The three lowest ³Pᵉ levels of Li⁺, with all forces screened at κ = 0.1

Two electrons move in continuous space around a fixed nucleus of charge 3. In atomic units,
H = p₁²/2 + p₂²/2 − 3exp(−0.1r₁)/r₁ − 3exp(−0.1r₂)/r₂ + exp(−0.1r₁₂)/r₁₂.
The ³Pᵉ sector has L = 1, even parity and antisymmetry in the positions of 1 and 2. It has no s orbitals, so its continuum starts at E∞, the screened 2p energy of Li²⁺. Enclose its lowest levels E₁ ≤ E₂ ≤ E₃, relative to the binding energies Bₖ = E∞ − Eₖ, taking the bound on E₄ from a homotopy.

Bounds and the final ranges are rounded outwards (lower ends down, upper ends up), but Ritz values along the path to the nearest. Gaps, shortfalls and margins come from the printed numbers, unless stated otherwise.

The start. Dropping exp(−0.1r₁₂)/r₁₂ leaves H(0), two electrons in −3exp(−0.1r)/r. Counting nodes in interval arithmetic gives −0.8485543100 ≤ E∞ ≤ −0.8485543098. Every other orbital with l ≥ 1 lies above −0.26, and twice that exceeds E∞, so below E∞ one electron stays in 2p. Screening raises a level by between 0 and 0.3:
orbital | Coulomb | screened ≥ | Coulomb + 0.3
2p | −1.12500 | −0.84856 | −0.82500
3p | −0.50000 | −0.25478 | −0.20000
4p | −0.28125 | −0.07369 | 0.01875
5p | −0.18000 | −0.01332 | 0.12000
There is no 6p level below −0.0005.
Adding E∞, the lowest ³Pᵉ levels of H(0) are at least −1.69712 (2p²), −1.10334 (2p3p), −0.92225 (2p4p), −0.86188 (2p5p) and −0.84906 (all the rest).

The homotopy. H(t) = H(0) + t exp(−0.1r₁₂)/r₁₂ increases with t, so a lower bound on a level holds for all later t. Each step picks a t at which level j is still under the known bound ρ on level j + 1, and bounds level j by Temple's inequality, Eⱼ ≥ ⟨H⟩ − σ²/(ρ − ⟨H⟩), for a function of 87 terms with variance σ². It starts from H(0)'s level 5, and rounds each bound down:
t | known | ⟨H(t)⟩ | σ² | new
0.725 | E₅ ≥ −0.84906 | −0.849489 | 1.82e-7 | E₄ ≥ −0.84992
So the index falls from 5 to 4.

The lowest Ritz values along the path, in the homotopy's space of 87 terms, with – for those above E∞:
t | E₁ | E₂ | E₃ | E₄
0 | −1.69711 | −1.10333 | −0.92224 | −0.86187
0.25 | −1.60005 | −1.05649 | −0.90377 | −0.85610
0.5 | −1.50775 | −1.01423 | −0.88784 | −0.85190
0.75 | −1.42013 | −0.97665 | −0.87455 | −0.84930
1 | −1.33715 | −0.94382 | −0.86396 | –

Temple and Lehmann. Take the bound on E₄ as ρ = −0.84992. No level lies between E₃ and ρ, so (H − E₃)(H + 0.84992) ≥ 0. Any ψ with ⟨H⟩ < −0.84992 and variance σ² then gives E₃ ≥ ⟨H⟩ − σ²/(−0.84992 − ⟨H⟩). Temple's bound uses the third Rayleigh–Ritz function, and Lehmann's the function that maximizes the right-hand side, among
ψ = AP(Ω) exp(−1.5r₁ − 0.5r₂) + AP(Ω − 2) exp(−2.2r₁ − 2.2r₂) − (1 ↔ 2),
where wⱼ = xⱼ + iyⱼ, A = w₁z₂ − z₁w₂, and each P(n) is any polynomial of degree n in r₁, r₂, r₁₂ (absent for n < 0). The table gives the Ritz upper bound, that function's variance, the two lower bounds, and the gap from Lehmann to Ritz.
Ω | terms | Ritz | σ² | Temple | Lehmann | gap/B₃ | seconds
1 | 4 | −0.256 | 0.348 | – | – | – | 0.03
2 | 11 | −0.860 | 0.00200 | −1.06 | −0.938 | 5.1 | 0.08
3 | 23 | −0.86249 | 0.00111 | −0.951 | −0.889 | 1.7 | 0.2
4 | 42 | −0.86375 | 1.93e-4 | −0.878 | −0.8671 | 0.22 | 0.3
5 | 69 | −0.86391 | 4.39e-5 | −0.8671 | −0.86427 | 0.023 | 0.7
6 | 106 | −0.863952 | 1.04e-5 | −0.86470 | −0.864000 | 0.0031 | 1
7 | 154 | −0.8639581 | 1.94e-6 | −0.86410 | −0.8639633 | 3.4e-4 | 3
Up to Ω = 1 the Ritz value exceeds −0.84992, so no lower bound is given. Interval arithmetic certifies −0.8639633 ≤ E₃ ≤ −0.8639581, and the upper bound gives the scale B₃ ≈ 0.01540.

A certificate of 10 terms:
ψ = (1 − 0.657r₂ + 0.124r₂² − 0.0116r₂³ + 0.00159r₁²r₂ − 0.00337r₁²r₁₂ + 0.000612r₂⁴ + 0.000235r₁²r₁₂²) A exp(−1.5r₁ − 0.5r₂) + (−0.476r₁r₂ + 0.75r₂r₁₂) A exp(−2.2r₁ − 2.2r₂) − (1 ↔ 2)
has ⟨H⟩ ≈ −0.8635 and σ² ≈ 2.46e-4. Subtracting 2.46e-4/0.01358 gives E₃ ≥ −0.882, which is 1.2 B₃ short of the upper bound. Refitting without each term in turn, with unrounded coefficients, multiplies the shortfall by 2.5, 2.5, 2.1, 1.9, 1.2, 1.6, 2.5, 1.5, 1.3, 1.9.

Where the slack in E₃ is. By quadrature, each range of the larger distance holds these shares of the Ritz function's probability and variance:
max(r₁, r₂) | probability at Ω = 6 | σ² at Ω = 3 | σ² at Ω = 6
below 0.7 | < 0.1% | 37.2% | 52.0%
0.7 to 3 | 2.2% | 43.5% | 26.4%
3 to 10 | 13.8% | 14.1% | 10.5%
10 to 40 | 84.0% | 5.2% | 11.0%
above 40 | < 0.1% | < 0.1% | 0.1%

Level 2. The lower bound on E₃, rounded down, now serves as ρ = −0.864, with
ψ = AP(Ω) exp(−1.5r₁ − 0.87r₂) + AP(Ω − 2) exp(−2.2r₁ − 2.2r₂) − (1 ↔ 2).
Ω | terms | Ritz | σ² | Temple | Lehmann | gap/B₂ | seconds
1 | 4 | −0.918 | 0.0184 | −1.26 | −1.21 | 3.1 | 0.05
2 | 11 | −0.941 | 0.00218 | −0.970 | −0.953 | 0.13 | 0.1
3 | 23 | −0.94359 | 4.33e-4 | −0.9491 | −0.9448 | 0.013 | 0.3
4 | 42 | −0.943809 | 3.54e-5 | −0.94426 | −0.94392 | 0.0012 | 0.5
5 | 69 | −0.94382352 | 3.87e-6 | −0.943873 | −0.9438335 | 1.0e-4 | 0.8
6 | 106 | −0.94382453 | 2.74e-7 | −0.9438280 | −0.94382541 | 9.2e-6 | 2
7 | 154 | −0.943824588 | 3.02e-8 | −0.94382497 | −0.94382473 | 1.5e-6 | 3
So −0.94382473 ≤ E₂ ≤ −0.943824588, and the upper bound gives the scale B₂ ≈ 0.09527.

A certificate of 9 terms:
ψ = (1 − 0.14r₂² − 0.088r₁r₂ − 0.022r₂r₁₂ + 0.072r₁r₁₂ + 0.024r₁r₂² − 0.023r₁r₂r₁₂) A exp(−1.5r₁ − 0.87r₂) + (1 + r₂r₁₂) A exp(−2.2r₁ − 2.2r₂) − (1 ↔ 2)
has ⟨H⟩ ≈ −0.94027 and σ² ≈ 7.87e-4. Subtracting 7.87e-4/0.07627 gives E₂ ≥ −0.9506, which is 0.071 B₂ short of the upper bound. Refitted without each term in turn, the shortfall grows by factors of 37, 30, 2.6, 1.7, 2.6, 2.2, 2.5, 4.7, 4.7.

What mattered for E₂. With the space at Ω = 6 restricted in one way at a time, the unrounded bounds lie this far from the unrounded Ritz value at Ω = 7, in units of B₂:
restriction | terms | Ritz above | Lehmann below
full space | 106 | 6.0e-7 | 8.6e-6
without exp(−2.2r₁ − 2.2r₂) | 84 | 5.3e-6 | 3.9e-4
no r₁₂ in P | 37 | 0.015 | 0.11
even powers of r₁₂ in P | 64 | 3.1e-4 | 0.040
P linear in r₁₂ | 64 | 9.1e-5 | 0.0055
P quadratic in r₁₂ | 83 | 1.6e-6 | 1.6e-4

Level 1. The lower bound on E₂, rounded down, now serves as ρ = −0.944, with
ψ = AP(Ω) exp(−1.5r₁ − 1.5r₂) + AP(Ω − 2) exp(−3.3r₁ − 3.3r₂) − (1 ↔ 2).
Ω | terms | Ritz | σ² | Temple | Lehmann | gap/B₁ | seconds
0 | 1 | −1.29 | 0.0606 | −1.47 | −1.47 | 0.37 | 0.03
1 | 3 | −1.3329 | 0.00873 | −1.356 | −1.345 | 0.025 | 0.04
2 | 8 | −1.33699 | 6.10e-4 | −1.3386 | −1.33763 | 0.0013 | 0.1
3 | 16 | −1.337135 | 7.38e-5 | −1.33733 | −1.337215 | 1.6e-4 | 0.2
5 | 47 | −1.3371495 | 1.36e-6 | −1.3371530 | −1.3371513 | 3.7e-6 | 0.7
7 | 104 | −1.337149578 | 1.27e-8 | −1.337149611 | −1.337149598 | 4.1e-8 | 2
So −1.337149598 ≤ E₁ ≤ −1.337149578, and the upper bound gives the scale B₁ ≈ 0.4886.

A certificate of 8 terms:
ψ = (1 + 0.094r₂ + 0.19r₁₂ + 0.11r₂² − 0.082r₁r₂ + 0.052r₂r₁₂ − 0.022r₁₂² + 0.0086r₁r₂r₁₂) A exp(−1.5r₁ − 1.5r₂) − (1 ↔ 2)
has ⟨H⟩ ≈ −1.336726 and σ² ≈ 3.06e-4. Subtracting 3.06e-4/0.392726 gives E₁ ≥ −1.33751, which is 7.4e-4 B₁ short of the upper bound. Refitted without each term in turn, the shortfall grows by factors of 110, 1.5, 14, 10, 4.4, 1.7, 3.4, 1.4.

Uncertified moments of three trial functions for E₁, where a cusp is the mean logarithmic slope of ψ/A at contact:
function | Ritz, Ω = 2 | Lehmann, Ω = 2 | Ritz, Ω = 7
⟨r₁⟩ = ⟨r₂⟩ | 1.927 | 1.903 | 1.932
⟨r₁₂⟩ | 2.869 | 2.828 | 2.878
⟨1/r₁₂⟩ | 0.4105 | 0.4155 | 0.4098
cusp in r₁ (Kato's value: −1.5) | −1.514 | −1.510 | −1.500
cusp in r₁₂ (Kato's value: 0.25) | 0.197 | 0.220 | 0.249

What the starting level buys:
start at t = 0 | steps in t | E₄ ≥ | margin over E₃'s upper bound, in B₃
E₄ ≥ −0.86188 | none | −0.86188 | 0.13
E₅ ≥ −0.84906 | 0.725 | −0.84992 | 0.91

What follows. One unit of energy is about 27.211 eV, and the approximate values come from the lower ends. The last 2 columns show how far each lower bound falls short of the best upper one, divided by that level's scale.
k | Bₖ | ≈ Bₖ in eV | H(0) | Lehmann
1 | 0.488595268 to 0.488595289 | 13.3 | 0.74 | 4.1e-8
2 | 0.095270278 to 0.095270421 | 2.59 | 1.7 | 1.5e-6
3 | 0.0154037 to 0.0154090 | 0.419 | 3.8 | 3.4e-4
Any fourth ³Pᵉ level is bound by at most 0.0014.